Barta's bound for the Heisenberg model on a 17-site fragment of the square lattice

For 17 spins 1/2, H = Σ Sᵢ·Sⱼ over 24 bonds: the path 2–3–…–6, the path 7–8–…–11, the path 12–13–…–16, 1–4, 2–7, 3–8, 4–9, 5–10, 6–11, 7–12, 8–13, 9–14, 10–15, 11–16, 14–17. Bound the lowest energy E with total Sᶻ = 1/2, and the step from E to the lowest energy with Sᶻ = 3/2.

Bounds are rounded outwards (lower ones down, upper ones up) unless marked “about”. Errors and the step's range come from the printed bounds.

Rotating the sublattice {2,4,6,8,10,12,14,16} by π about z (Marshall) makes every exchange element −1/2, so E ≥ min Hψ/ψ for any ψ > 0 on the 24,310 configurations with 8 spins down. By Lieb–Mattis the ground state has spin (9 − 8)/2 = 1/2, so E is its energy. If a counts antiparallel bonds, ψ = 1 has Hψ/ψ = 6 − a. As a is at most 24 and averages 24×2×8×9/(17×16) = 216/17, −18 ≤ E ≤ −6.705.

Take ψ = tᵃ with t = 1.28. Exchanging an antiparallel bond's spins adds −½t^(the change in a) to the diagonal energy. The worst configuration at each a:
a | configurations | down spins of the worst | Hψ/ψ
24 | 1 | {2,4,6,8,10,12,14,16} | −6 − ½(10t⁻³ + 10t⁻⁵ + 4t⁻⁶) ≥ −10.295
23 | 2 | {1,3,5,7,9,11,13,15} | −5.5 − ½(11t⁻³ + t⁻⁴ + 8t⁻⁵ + 3t⁻⁶) ≥ −9.815
21 | 26 | {2,4,5,8,11,12,14,15} | −4.5 − ½(6t⁻¹ + 2t⁻² + 9t⁻³ + t⁻⁴ + 3t⁻⁵) ≥ −10.223
20 | 55 | {1,2,5,8,11,12,14,15} | −4 − ½(t + 1 + 5t⁻¹ + t⁻² + 10t⁻³ + 2t⁻⁵) ≥ −10.074
19 | 102 | {1,3,5,7,11,13,14,15} | −3.5 − ½(t⁴ + t + 5t⁻¹ + 12t⁻³) ≥ −10.297
18 | 366 | {3,4,5,7,11,13,14,15} | −3 − ½(2t² + 2t + 8t⁻¹ + 6t⁻³) ≥ −10.474
17 | 708 | {3,4,5,7,11,12,14,15} | −2.5 − ½(t² + 4t + 1 + 8t⁻¹ + 3t⁻³) ≥ −10.220
16 | 1349 | {2,3,4,5,11,12,14,15} | −2 − ½(t⁵ + t² + 2t + 1 + 8t⁻¹ + 3t⁻³) ≥ −10.158
15 | 2510 | {2,4,6,9,10,12,14,15} | −1.5 − ½(t⁶ + t³ + 3t + 8t⁻¹ + 2t⁻³) ≥ −10.270
14 | 3482 | {1,5,7,8,10,11,13,17} | −1 − ½(2t³ + 2t² + 6t + 4t⁻¹) ≥ −10.139
13 | 4220 | {1,2,6,8,9,11,13,14} | −0.5 − ½(3t³ + 2t² + 6t + 2t⁻¹) ≥ −9.906
12 | 4220 | {2,4,5,9,10,12,14,15} | −½(t⁶ + t⁵ + 2t³ + 4t + 4t⁻¹) ≥ −10.137
11 | 3300 | {3,4,6,8,9,11,13,14} | 0.5 − ½(t⁵ + t⁴ + 3t³ + 6t) ≥ −9.546
10 | 2150 | {1,3,6,8,11,12,13,16} | 1 − ½(2t⁵ + t⁴ + 2t³ + 5t) ≥ −9.076
9 | 1090 | {1,4,5,9,10,12,14,15} | 1.5 − ½(t⁶ + 2t⁵ + 2t³ + 3t + t⁻¹) ≥ −8.543
8 | 501 | {1,6,7,8,11,12,13,16} | 2 − ½(2t⁵ + t⁴ + 5t³) ≥ −8.022
7 | 152 | {2,3,4,5,7,8,9,10} | 2.5 − ½(t⁶ + t⁵ + 5t³) ≥ −6.660
6 | 62 | {1,3,4,8,9,13,14,17} | 3 − ½(t⁶ + 3t⁵ + 2t³) ≥ −6.451
5 | 10 | {1,2,3,4,7,8,9,12} | 3.5 − ½(t⁵ + 2t⁴ + t³ + t) ≥ −2.591
4 | 4 | {1,2,3,4,7,8,12,13} | 4 − ½(t⁵ + t⁴ + t³ + t²) ≥ −0.928
So E ≥ −10.474. Raising t worsens the row a = 15, and lowering it a = 18. Numerically, those values of a hold 9.6% and 13% of the true state's weight.

For comparison, H is the sum of the stars of 2 and 4 bonds around {2,4,6,8,10,12,14,16}, with the minima −(2 + 2)/4 and −(4 + 2)/4, so E ≥ −4×1 − 4×1.5 = −10.

The eigenvector certifies −9.08371 ≤ E ≤ −9.08370. Barta's and Rayleigh's bounds, each optimized, with parameters counted after symmetry and errors relative to that upper end:
  tᵃ (1 parameter): −10.473 (15%) and −8.601 (5.3%)
  a factor per bond and site (14 parameters, 0.2 s): −9.812 (8.0%) and −8.794 (3.2%)
  + pairs at distance 2 (27 parameters, 0.5 s): −9.696 (6.7%) and −8.930 (1.7%)
  + all pairs (43 parameters, 1 s): −9.493 (4.5%) and −9.016 (0.75%)
Rayleigh's best t is about 1.395, and at its unrounded value Barta's bound is about −13.3.

With 7 spins down, such functions give [−9.041, −8.52]. So by them alone the step lies between −9.041 + 9.016 = −0.025 and −8.52 + 9.493 = 0.973, which doesn't even show its sign. That sector's eigenvector certifies [−8.57210, −8.57209], and the two eigenvectors narrow the difference to [0.5116, 0.51162].